Sum-rule bounds on the polarizability of AlSe⁻

AlSe⁻ has a bond of 2.25 Å, with z pointing from Al to Se. Ĥ is the Coulomb Hamiltonian of 8 electrons (40 more are frozen) in 8 orbitals: 11σ² 5π⁴ 12σ² of Hartree–Fock (RHF) in aug-cc-pVDZ, and the 4 virtual combinations spanning their coupled response to an electric field along x. Its rounded integrals define a finite-basis problem, not the continuum one. Energies are in Eh, with totals counted from E(RHF) = −2641.821 Eh. The Fock levels are 11σ −0.253, 5π −0.129 (90% on Se), 12σ −0.103 (65% on Al), v₁ 0.179, v₂ 0.249, v₃ 0.309 and v₄ 0.366. Percentages are uncertified weights of orbitals on atoms and, below, of vectors in excitations i → a of the RHF determinant (only the largest are listed).

ψ is the lowest of 480 ¹A₁ states (in C₂v). An excited state n, at ω above it, has strength s = |⟨n|X|ψ⟩|², where X sums the electrons' coordinates. Bound α_xx = 2Σs/ω in atomic units, from the sums m_k = Σsωᵏ, which are expectation values in ψ, and a sharp floor under ω. Bounds are rounded outwards. Widths are taken from the printed bounds; other table entries, intermediate steps and diagnostics use unrounded values.

X takes ψ into 444 excited ¹B₁ states, as 34% 5π → v₂, 27% 12σ → v₁ and 17% 5π → v₄. The lowest (96% 12σ → v₁) has ω ≥ Δ = 0.138. Both ψ and Δ come from an untimed diagonalization, and are then verified. The sums are m₀ = 11.3245, m₁ = 3.06904, m₂ = 0.931775 and m₃ = 0.310474. Putting every ω at Δ gives Unsöld's α_xx ≤ 2m₀/Δ = 22.649/0.138 ≈ 165. The mean is a₁ = m₁/m₀ = 0.27101, so by convexity α_xx ≥ 22.649/0.27101 ≈ 83.5. With the variance b₁² = m₂/m₀ − a₁² ≈ 0.008834, the worst case is a 2×2 matrix with elements a₁, b₁ and a* that has one level at Δ. That needs a* = 0.138 + 0.008834/(0.27101 − 0.138) ≈ 0.2044, so α_xx ≤ 22.649/(0.27101 − 0.008834/0.2044) ≈ 99.5. From m₃ the true element is a₂ ≈ 0.3083, and 22.649/(0.27101 − 0.008834/0.3083) ≈ 93.4 is a lower bound again. In general the sums through m_2k fix k Lanczos steps, and α_xx = 2m₀/(a₁ − b₁²/(a₂ − b₂²/…)). As the derivatives of 1/ω alternate in sign, this is too low when cut off after a_k (Gauss), and too high when closed by the a* that puts a pole at Δ (Radau):
k | a_k | b_k | a* | α_xx ≥ | ≤ | width/middle
1 | 0.2710 | 0.09399 | 0.2044 | 83.5 | 99.5 | 17%
2 | 0.3083 | 0.1687 | 0.4118 | 93.4 | 96.8 | 3.6%
3 | 0.8131 | 0.4043 | 0.5454 | 94.8 | 96.0 | 1.3%
4 | 0.8202 | 0.3923 | 0.6979 | 95.44 | 95.79 | 0.37%
5 | 1.292 | 0.7163 | 1.002 | 95.59 | 95.74 | 0.16%
6 | 1.482 | 0.6493 | 1.016 | 95.662 | 95.715 | 0.055%
7 | 1.647 | 0.7741 | 1.088 | 95.687 | 95.709 | 0.023%

The 7 steps take 2 ms. At k = 2, Gauss puts the rounded strengths 6.76 at 0.194 and 4.56 at 0.385, and Radau 3.01 at 0.138, 7.82 at 0.305 and 0.49 at 0.548. The uncertified spectrum's main lines are 2.15 at 0.139 (96% 12σ → v₁), 2.82 at 0.211 (91% 5π → v₂) and 2.30 at 0.319 (75% 5π → v₄). Radau's pole at Δ gives 45% of its bound, and the real level 32% of α_xx. The upper side has 32% of the unrounded slack. The oscillator strengths sum to 2m₁ = 6.14, against 8 active electrons.

For comparison, coupled Hartree–Fock with all electrons and all of aug-cc-pVDZ gives α_xx = 94.4 (uncertified). At a frequency ν < 0.138, 2/ω becomes 1/(ω − ν) + 1/(ω + ν). At k = 7, the ν² coefficient of α_xx lies in [2561, 2578], and α_xx(ν) in:
ν | k = 1 | k = 2 | k = 7
0.041 | [85.5, 105.4] | [96.9, 102.0] | [100.293, 100.353]
0.083 | [92.2, 133.3] | [110, 126] | [120.14, 120.69]
0.12 | [103, 276] | [139, 242] | [194, 210]

Changing Al–Se from 2.25 Å, with new orbitals:
Al–Se | Δ | m₀ | a₁ | b₁ | α_xx at k = 1 | at k = 7
2.00 Å | 0.131 | 11.24 | 0.2734 | 0.106 | [82.2, 102.3] | [99.003, 99.023]
2.60 Å | 0.130 | 11.48 | 0.2667 | 0.0854 | [86.1, 101.3] | [96.359, 96.388]
3.00 Å | 0.099 | 11.70 | 0.2632 | 0.0817 | [88.8, 108.7] | [99.459, 99.533]
3.60 Å | 0.047 | 11.69 | 0.2590 | 0.0861 | [90.2, 138.7] | [103.08, 103.41]

So α_xx is lower at 2.25 Å than at any other value shown.